Density-matrix bounds for the trimethine cyanine cation (C₃H₇N₂⁺) as the C1–N1 bond stretches, (8e, 8o)

The model geometry is planar C2v, with these bond lengths in Å: C1–N1, C3–N2 1.31; C1–C2, C2–C3 1.38; N1–H1, N2–H6 1.01; N1–H2, N2–H7 1.01; C1–H3, C3–H5 1.08; C2–H4 1.08. Angles: C3–C2–C1 122°, N1–C1–C2 124°, H3–C1–C2 119°, H1–N1–C1 121°, H2–N1–C1 122°. Dihedrals: C3–C2–C1–N1 180°, H1–N1–C1–C2 0°. From there C1–N1 is set to r = 1.1, 1.31, 1.6, 1.9, 2.2, 2.6 and 3.3 Å, the pieces moving rigidly. At each point H is the Coulomb Hamiltonian of 8 electrons in the 8 natural orbitals of a ¹A′ CASSCF/6-31G solution, with 15 inner orbitals (14 a′, 1 a″) kept full. This finite model is defined by its integrals in double precision, and its lower bounds say nothing about the continuum.

Orbitals at 1.31 Å (Cs labels; main atomic weights):
1 (a′): σ(C1–N1); N1 2p 44%, C1 2p 34%
2 (a′): σ(C2–H4); H4 1s 43%, C2 2p 40%
3 (a″): π(C2–C3, C3–N2); C3 2p 36%, C2 2p 34%
4 (a″): mixed π; N2 2p 58%, C2 2p 27%
5 (a″): π*(C2–C3, C3–N2); C3 2p 57%, N2 2p 21%
6 (a″): π*(C1–N1, C1–C2); C1 2p 49%, C2 2p 25%, non-valence 15%
7 (a′): σ*(C2–H4); H4 1s 54%, C2 2p 25%
8 (a′): σ*(C1–N1); C1 2p 34%, N1 2p 27%, C1 2s 20%

E(r) is H's lowest singlet eigenvalue, in millihartree (mEh) from −226.281 hartree. The correlation energy will mean its depth below the restricted Hartree–Fock solution of H that is reached from Φ, the closed-shell determinant of these orbitals with most weight in that state. How do the lower bounds hold up along this path, and do MP2 or coupled cluster fall below them?

Energy bounds are rounded outwards (lower ones down, upper ones up), and MP2, CCSD and CCSD(T) energies towards E. The bounds' gaps, and the percentages that follow, come from the printed numbers.

⟨H⟩ is linear in the one- and two-electron density matrices (the moments), so its minimum under conditions that every state obeys is a lower bound, here certified in interval arithmetic. The minimizing moments are called the optimum. With annihilators a, occupations n = a†a and their total N, ⟨B†B⟩ ≥ 0 for any linear combination B of monomials aa (D), a†a† (Q) or a†a (G). For aaa (T1) or a†aa (T2), the three-electron terms cancel in ⟨B†B + BB†⟩ ≥ 0. The moments are spin-invariant, and obey the sum rules ⟨X(N − 8)⟩ = ⟨XS_z⟩ = 0 for X = 1 or a†a.

Full CI gives the trial state Ψ (¹A′), which is numerically exact, so the gaps below are the lower bounds' own slack.
r | natural occupations | weight of Φ | correlation energy | E ≤
1.1 Å | 2.00 1.98 1.98 1.97 0.04 0.02 0.01 0.00 | 0.96 | 58.0 | 23.992
1.31 Å | 1.99 1.98 1.97 1.96 0.04 0.03 0.02 0.01 | 0.95 | 66.8 | −67.278
1.6 Å | 1.98 1.97 1.96 1.93 0.07 0.04 0.03 0.02 | 0.92 | 87.9 | −30.718
1.9 Å | 1.98 1.96 1.91 1.91 0.10 0.09 0.04 0.02 | 0.88 | 110 | 37.739
2.2 Å | 1.98 1.95 1.89 1.81 0.19 0.11 0.04 0.02 | 0.83 | 137 | 93.218
2.6 Å | 1.98 1.95 1.88 1.57 0.43 0.12 0.04 0.02 | 0.71 | 181 | 135.909
3.3 Å | 1.98 1.95 1.87 1.21 0.79 0.13 0.04 0.02 | 0.54 | 261 | 157.210

Lower bounds, with each gap as a share of the correlation energy:
r | DQ | DQG | DQG+T1 | DQG+T1+T2
1.1 Å | −60.9 (146%) | 21.41 (4.5%) | 23.563 (0.74%) | 23.935 (0.098%)
1.31 Å | −178.6 (167%) | −73.01 (8.6%) | −68.015 (1.1%) | −67.348 (0.10%)
1.6 Å | −345 (358%) | −40.00 (11%) | −32.263 (1.8%) | −30.860 (0.16%)
1.9 Å | −500 (489%) | 26.80 (9.9%) | 35.34 (2.2%) | 37.447 (0.27%)
2.2 Å | −539 (461%) | 80.92 (9.0%) | 90.09 (2.3%) | 92.754 (0.34%)
2.6 Å | −534 (370%) | 122.69 (7.3%) | 132.67 (1.8%) | 135.415 (0.27%)
3.3 Å | −507 (254%) | 144.34 (4.9%) | 154.68 (0.97%) | 156.862 (0.13%)
mean seconds | 0.3 | 0.6 | 1.2 | 9.5

Next is the DQG optimum, uncertified. An eigenvalue is the least value of a condition's mean square over B with coefficients of norm 1 (– if above −10⁻⁵).
r | DQG gap | largest difference from Ψ's occupations | T1 eigenvalue | T2 eigenvalue | gap closed by T1
1.1 Å | 2.582 | 0.0029 | −0.0028 | −0.0042 | 83%
1.31 Å | 5.732 | 0.0090 | −0.0061 | −0.0097 | 87%
1.6 Å | 9.282 | 0.012 | −0.0079 | −0.013 | 83%
1.9 Å | 10.939 | 0.015 | −0.012 | −0.017 | 78%
2.2 Å | 12.298 | 0.019 | −0.016 | −0.023 | 75%
2.6 Å | 13.219 | 0.023 | −0.020 | −0.028 | 75%
3.3 Å | 12.87 | 0.023 | −0.024 | −0.035 | 80%

At 1.31 Å, Ψ has the leading weights |22220000⟩ 0.952, |22202000⟩ 0.011, |20220020⟩ 0.0073 (digits are occupations of that point's natural orbitals, in order). The DQG optimum violates T1, for example on orbitals 3 [π(C2–C3, C3–N2)], 4 [mixed π], 5 [π*(C2–C3, C3–N2)] and 6 [π*(C1–N1, C1–C2)]. Take B₁ = a₆↓a₆↑a₅↑ and B₂ = a₅↑a₄↑a₃↓ (braces are anticommutators).
rounded mean of | Ψ | DQG
{B₁†, B₁} = n₅↑n₆↑n₆↓ + (1−n₅↑)(1−n₆↑)(1−n₆↓) = 1 − n₅↑ − n₆↑ − n₆↓ + n₅↑n₆↑ + n₅↑n₆↓ + n₆↑n₆↓ | 0.9648 | 0.9711
{B₂†, B₂} = n₃↓n₄↑n₅↑ + (1−n₃↓)(1−n₄↑)(1−n₅↑) | 0.0043 | 0.0013
{B₁†, B₂} = [n₅↑ + (1−n₅↑)]a†₆↑a†₆↓a₄↑a₃↓ = a†₆↑a†₆↓a₄↑a₃↓ | −0.0504 | −0.0660
In the last column the cross term's size exceeds the Cauchy–Schwarz limit √(0.9711×0.0013) = 0.0355. For B = B₁ + 10B₂, ⟨B†B + BB†⟩ = 0.9711 + 100×0.0013 − 20×0.0660 = −0.2189, against 0.3868 in Ψ. Alone, this 2×2 block gives E ≥ −72.52, closing 8.5% of the gap.

That optimum also violates T2, for example on orbitals 3 [π(C2–C3, C3–N2)], 4 [mixed π] and 6 [π*(C1–N1, C1–C2)]. Take B₁ = a†₆↓a₄↑a₃↑ and B₂ = a†₃↓a₆↑a₃↑.
rounded mean of | Ψ | DQG
{B₁†, B₁} = n₃↑n₄↑(1−n₆↓) + (1−n₃↑)(1−n₄↑)n₆↓ = n₆↓ + n₃↑n₄↑ − n₃↑n₆↓ − n₄↑n₆↓ | 0.9650 | 0.9667
{B₂†, B₂} = n₃↑(1−n₃↓)n₆↑ + (1−n₃↑)n₃↓(1−n₆↑) | 0.0045 | 0.0030
{B₁†, B₂} = [n₃↑ + (1−n₃↑)]a†₃↓a†₄↑a₆↓a₆↑ = a†₃↓a†₄↑a₆↓a₆↑ | −0.0504 | −0.0660
In the last column the cross term's size exceeds the Cauchy–Schwarz limit √(0.9667×0.0030) = 0.0539. For B = B₁ + 11B₂, ⟨B†B + BB†⟩ = 0.9667 + 121×0.0030 − 22×0.0660 = −0.1223, against 0.4007 in Ψ. Alone, this 2×2 block gives E ≥ −72.93, closing 1.4% of the gap.

At 2.6 Å, where the DQG gap is largest in mEh, Ψ has the leading weights |22220000⟩ 0.713, |22202000⟩ 0.188, |22020200⟩ 0.030. The DQG optimum violates T1, for example on orbitals 3 [π(C1–C2)], 4 [σ(C1–N1)], 5 [σ*(C1–N1)] and 6 [π*(C1–C2)]. Take B₁ = a₅↓a₅↑a₃↑ and B₂ = a₆↓a₅↑a₄↑.
rounded mean of | Ψ | DQG
{B₁†, B₁} = n₃↑n₅↑n₅↓ + (1−n₃↑)(1−n₅↑)(1−n₅↓) = 1 − n₃↑ − n₅↑ − n₅↓ + n₃↑n₅↑ + n₃↑n₅↓ + n₅↑n₅↓ | 0.234 | 0.240
{B₂†, B₂} = n₄↑n₅↑n₆↓ + (1−n₄↑)(1−n₅↑)(1−n₆↓) | 0.010 | 0.001
{B₁†, B₂} = [n₅↑ + (1−n₅↑)]a†₃↑a†₅↓a₆↓a₄↑ = a†₃↑a†₅↓a₆↓a₄↑ | 0.044 | 0.057
In the last column the cross term's size exceeds the Cauchy–Schwarz limit √(0.240×0.001) = 0.015. For B = B₁ − 3B₂, ⟨B†B + BB†⟩ = 0.240 + 9×0.001 − 6×0.057 = −0.093, against 0.060 in Ψ. Alone, this 2×2 block gives E ≥ 123.52, closing 6.3% of the gap.

That optimum also violates T2, for example on orbitals 3 [π(C1–C2)], 4 [σ(C1–N1)], 5 [σ*(C1–N1)] and 6 [π*(C1–C2)]. Take B₁ = a†₆↓a₅↓a₅↑ and B₂ = a†₃↑a₅↑a₄↑.
rounded mean of | Ψ | DQG
{B₁†, B₁} = n₅↑n₅↓(1−n₆↓) + (1−n₅↑)(1−n₅↓)n₆↓ = n₆↓ + n₅↑n₅↓ − n₅↑n₆↓ − n₅↓n₆↓ | 0.235 | 0.232
{B₂†, B₂} = (1−n₃↑)n₄↑n₅↑ + n₃↑(1−n₄↑)(1−n₅↑) | 0.010 | 0.002
{B₁†, B₂} = −[n₅↑ + (1−n₅↑)]a†₃↑a†₅↓a₆↓a₄↑ = −a†₃↑a†₅↓a₆↓a₄↑ | −0.044 | −0.057
In the last column the cross term's size exceeds the Cauchy–Schwarz limit √(0.232×0.002) = 0.022. For B = B₁ + 3B₂, ⟨B†B + BB†⟩ = 0.232 + 9×0.002 − 6×0.057 = −0.092, against 0.061 in Ψ. Alone, this 2×2 block gives E ≥ 123.49, closing 6.1% of the gap.

At 3.3 Å, Ψ has the leading weights |22220000⟩ 0.542, |22202000⟩ 0.350, |22020200⟩ 0.025. The DQG optimum violates T1, for example on orbitals 3 [π(C1–C2)], 4 [σ(C1–N1)], 5 [σ*(C1–N1)] and 6 [π*(C1–C2)]. Take B₁ = a₅↓a₅↑a₃↑ and B₂ = a₆↓a₅↑a₄↑.
rounded mean of | Ψ | DQG
{B₁†, B₁} = n₃↑n₅↑n₅↓ + (1−n₃↑)(1−n₅↑)(1−n₅↓) = 1 − n₃↑ − n₅↑ − n₅↓ + n₃↑n₅↑ + n₃↑n₅↓ + n₅↑n₅↓ | 0.394 | 0.400
{B₂†, B₂} = n₄↑n₅↑n₆↓ + (1−n₄↑)(1−n₅↑)(1−n₆↓) | 0.015 | 0.002
{B₁†, B₂} = [n₅↑ + (1−n₅↑)]a†₃↑a†₅↓a₆↓a₄↑ = a†₃↑a†₅↓a₆↓a₄↑ | 0.066 | 0.083
In the last column the cross term's size exceeds the Cauchy–Schwarz limit √(0.400×0.002) = 0.028. For B = B₁ − 4B₂, ⟨B†B + BB†⟩ = 0.400 + 16×0.002 − 8×0.083 = −0.232, against 0.106 in Ψ. Alone, this 2×2 block, the better of two tried, gives E ≥ 144.96, closing 4.8% of the gap.

MP2, CCSD (iterated from the CISD amplitudes) and CCSD(T) are floating-point values for the same H, on the restricted Hartree–Fock solution that Φ relaxes to. A value below a lower bound is marked with the first rung that shows it. A ? means that the printed bounds do not decide. Unmarked values lie above E.
r | HOMO–LUMO gap (hartree) | MP2 | CCSD | CCSD(T)
1.1 Å | 0.66 | 40.6 | 24.22 | 24.057
1.31 Å | 0.61 | −47.2 | −66.95 | −67.181
1.6 Å | 0.53 | −0.1 | −30.12 | −30.576
1.9 Å | 0.51 | 79.5 | 38.55 | 37.865
2.2 Å | 0.50 | 148.7 | 94.09 | 93.193 ?
2.6 Å | 0.40 | 214.1 | 136.49 | 135.21 < DQG+T1+T2
3.3 Å | 0.24 | 257.0 | 156.77 < DQG+T1+T2 | 153.8 < DQG+T1
CCSD(T) is below this H's exact energy at 2.6 Å and 3.3 Å, at 3.3 Å by at least 156.862 − 153.8 = 3.062 mEh (1.2% of the correlation energy). CCSD is below this H's exact energy at 3.3 Å, by at least 156.862 − 156.77 = 0.092 mEh (0.035% of the correlation energy).

One point's lower bound and another's upper bound enclose E(3.3 Å) − E(1.31 Å), which the trial energies put at 224.488.
conditions | at least | at most | width over that
DQG | 144.34 − (−67.278) = 211.618 | 157.210 − (−73.01) = 230.22 | 8.3%
DQG+T1 | 154.68 − (−67.278) = 221.958 | 157.210 − (−68.015) = 225.225 | 1.5%
DQG+T1+T2 | 156.862 − (−67.278) = 224.14 | 157.210 − (−67.348) = 224.558 | 0.19%
DQG proves that 1.31 Å is the lowest of these points in this orbital space, whereas DQ cannot rule out 1.6 Å, 1.9 Å, 2.2 Å, 2.6 Å or 3.3 Å.